Is (p, p, K⁻) bound?

With rounded mass ratios and Coulomb forces alone, (p, p, K⁻) has masses 15/8, 15/8 and 1 and charges 1, 1 and −1. In the 3D continuum (ħ = 1),
H = 4p₁²/15 + 4p₂²/15 + p₃²/2 + 1/r₁₂ − 1/r₁₃ − 1/r₂₃.
E is the bottom of the spectrum at zero total momentum, with no exchange symmetry imposed.

Final and intermediate bounds are rounded outwards (lower ones down, upper ones up), with their coefficients rounded in the safe direction and the limit on ε down. Percentages come from the printed numbers.

1. The threshold. The atom 13 has reduced mass 15/23 and energy −15/46, so binding means E < −15/46 ≈ −0.32609.

2. One exponential. Any state's mean energy bounds E from above. Put r₁₂ = x + y, r₁₃ = x + z, r₂₃ = y + z, with volume r₁₂r₁₃r₂₃ dx dy dz. For the weight exp(−αx − βy − γz), let Π = αβγ. In units of 1/Π³, the overlap (the integral of 1) is 2(α + β + γ)(αβ + αγ + βγ) − 4Π, and the integral of 1/r₁₂ is 2α²β² + (α + β + γ)Π. By parts, ψ = e^(−F) has ⟨p²⟩ = ⟨∇²F⟩/2. Between two exponentials with exponents a, b and a′, b′ at a particle, its p² gives (a + b)(a′ + b′) − (ab′ + a′b)(1 − cos θ), with θ the angle there, and the integral of 1 − cos θ₁ is 4α²(β + γ). Take ψ = exp(−r₁₃/2 − 13r₂₃/2).
ψ² has (α, β, γ) = (1, 13, 14), Π = 182 and overlap 2·28·209 − 4·182 = 10976. 1/r₁₂ gives 2·13² + 5096 = 5434, 1/r₁₃ gives 2·14² + 5096 = 5488 and 1/r₂₃ gives 2·182² + 5096 = 71344.
Then p₁² gives (1/2)·5488 = 2744, p₂² gives (13/2)·71344 = 463736 and p₃² gives (1/2)·5488 + (13/2)·71344 = 466480. The kinetic energy is (4/15)·2744 + (4/15)·463736 + (1/2)·466480 = 1072904/3 and the net attraction is −5434 + 5488 + 71344 = 71398.
Multiplying the exponents by λ gives ⟨H⟩ ≤ 32.5834λ² − 6.50491λ. At λ ≈ 0.09982, E ≤ −6.50491²/(4·32.5834) ≤ −0.32465. That is 0.44% above −15/46.

3. Two exponentials. Take ψ = φ + χ, with φ = exp(−4r₁₃ − r₂₃) and χ = exp(−r₁₃ − 4r₂₃).
φ² has (α, β, γ) = (8, 2, 10), Π = 160 and overlap 2·20·116 − 4·160 = 4000. 1/r₁₂ gives 2·16² + 3200 = 3712, 1/r₁₃ gives 2·80² + 3200 = 16000 and 1/r₂₃ gives 2·20² + 3200 = 4000.
Then p₁² gives 4·16000 = 64000, p₂² gives 4000 and p₃² gives 4·16000 + 4000 = 68000. The kinetic energy is (4/15)·64000 + (4/15)·4000 + (1/2)·68000 = 156400/3 and the net attraction is −3712 + 16000 + 4000 = 16288.
φχ has (α, β, γ) = (5, 5, 10), Π = 250 and overlap 2·20·125 − 4·250 = 4000. 1/r₁₂ gives 2·25² + 5000 = 6250, 1/r₁₃ gives 2·50² + 5000 = 10000 and 1/r₂₃ gives 2·50² + 5000 = 10000. The three 1 − cos θ give 1500, 1500 and 4000.
Then p₁² gives 4·4000 = 16000, p₂² gives 4·4000 = 16000 and p₃² gives 25·4000 − 17·4000 = 32000. The kinetic energy is (4/15)·16000 + (4/15)·16000 + (1/2)·32000 = 73600/3 and the net attraction is −6250 + 10000 + 10000 = 13750.
χ² mirrors φ², so φχ counts with the relative weight (16/25)³ = 0.262144. The sums are about 5048.58 for the norm, 58564.6 for the kinetic energy and 19892.5 for the attraction.
Multiplying the exponents by λ gives ⟨H⟩ ≤ 11.6003λ² − 3.94021λ. At λ ≈ 0.1698, E ≤ −3.94021²/(4·11.6003) ≤ −0.33458.

Result: E ≤ −0.33458. The system is bound by at least 0.33458 − 15/46 ≥ 0.00849, or about 2.6% of the atom's binding energy, which step 2's state missed. A large basis gives −0.34460 (uncertified), so the proof finds about 46% of the binding.
Step 3's state has ⟨1/r₁₂⟩ ≤ 0.180, ⟨1/r₁₃⟩ ≈ 0.425 and ⟨1/r₂₃⟩ ≈ 0.425. So it stays below −15/46 while the coefficient of 1/r₁₂ is under 1 + 0.00849/0.180 ≥ 1.047. Its symmetry also makes ⟨H⟩ the same for the inverse masses 8/15 ± ε, whose threshold is −(1/2)/(23/15 − ε). Since 23/15 − (1/2)/0.33458 > 0.038, those bind for all ε ≤ 0.038.